Bound states of a waveguide junction with four leads

· · · · · ↑
· A · B C D
· E · F · ↓
← G H I · ·
· · · ↓ · ·

A to I are unit squares. Each arrow continues its row or column to infinity. With hard walls, bound the eigenvalues λₙ of −∇² below the continuum.

Bounds are rounded outwards (lower ones down, upper ones up). Gaps and binding energies come from the printed numbers.

The leads are 1 wide, so the continuum's edge is π² = 9.869604. Hersch's method gives each shared border its own number p, and adds p∫ψ² over that border to the energy on one side and −p∫ψ² on the other, which changes nothing in total. Each piece then separates into intervals with these Robin coefficients at their ends (∞ at walls), and λ₁ is at least the lowest piece's level. The table gives each interval's two coefficients and its ground state, with rounded constants and coordinates measured within the piece, and adds up the exact levels, each rounded down.

piece | x ends: ground state | y ends: ground state | level ≥
A | (∞, ∞): sin(πx) | (−1.8, ∞): sinh(1.68(1−y)) | 9.86 − 2.82 = 7.04
B | (∞, 1.1): sin(2.06x) | (0.2, ∞): sin(1.69(1−y)) | 4.24 + 2.85 = 7.09
C | (−1.1, −1.2): cosh(1.68x − 0.78) | (∞, ∞): sin(πy) | −2.83 + 9.86 = 7.03
D | (1.2, ∞): sin(2.09(1−x)) | (1.68, 1.68): cos(1.61y − 0.81) | 4.37 + 2.59 = 6.96
E | (∞, ∞): sin(πx) | (−1.7, 1.8): sinh(1.70(1−y) + 1.8) | 9.86 − 2.88 = 6.98
F | (∞, ∞): sin(πx) | (−1.5, −0.2): cosh(1.65(1−y) − 0.12) | 9.86 − 2.72 = 7.14
G | (1.68, 1): cos(1.46x − 0.86) | (∞, 1.7): sin(2.22y) | 2.12 + 4.94 = 7.06
H | (−1, −1.3): cosh(1.69x − 0.68) | (∞, ∞): sin(πy) | −2.87 + 9.86 = 6.99
I | (1.3, ∞): sin(2.12(1−x)) | (1.68, 1.5): cos(1.58y − 0.82) | 4.49 + 2.48 = 6.97

The leads at D, G and I, with p = −1.68, have π² − 1.68² ≥ 7.04. So λ₁ ≥ 6.96.

Cutting off a lead 1.5 widths down with a Robin wall of coefficient κ leaves a tail that costs at least its threshold minus κ². So λₙ is at least the smaller of that and the cut region's n-th level, which finite elements bound by Lehmann–Goerisch. The same functions, with tails that decay at the rate κ, give upper bounds. Binding is the edge minus the upper bound.

n | κ | lower | upper | binding/edge | gap/binding
1 | 1.477 | 7.68488 | 7.68505 | 22.1% | 0.0078%
2 | 1.403 | 7.89860 | 7.89880 | 20.0% | 0.010%
3 | 1.27 | 8.25594 | 8.25619 | 16.3% | 0.015%
4 | 0.4871 | 9.63196 | 9.63220 | 2.41% | 0.10%

Neumann cuts at the arrows' tails leave level 5 at or above 12.07, so exactly four levels lie below the edge. The maps give the trial probabilities in percent (uncertified), with the sign of ψ, or ± where both signs matter.

n = 1, with 10% in the leads:
<1  ·  1  1  1
 7  ·  6  ·  ·
27 17 30  ·  ·

n = 2, with 21% in the leads:
 <1   ·  +3 +17 +54
 −1   ·  <1   ·   ·
 −3  −1  <1   ·   ·

n = 3, with 15% in the leads:
 <1   ·  −1  <1  +2
+10   ·  −7   ·   ·
+31  ±5 −29   ·   ·

n = 4, with 12% in the leads:
 <1   · +48 +14  −4
 <1   · +17   ·   ·
 <1  −1  −4   ·   ·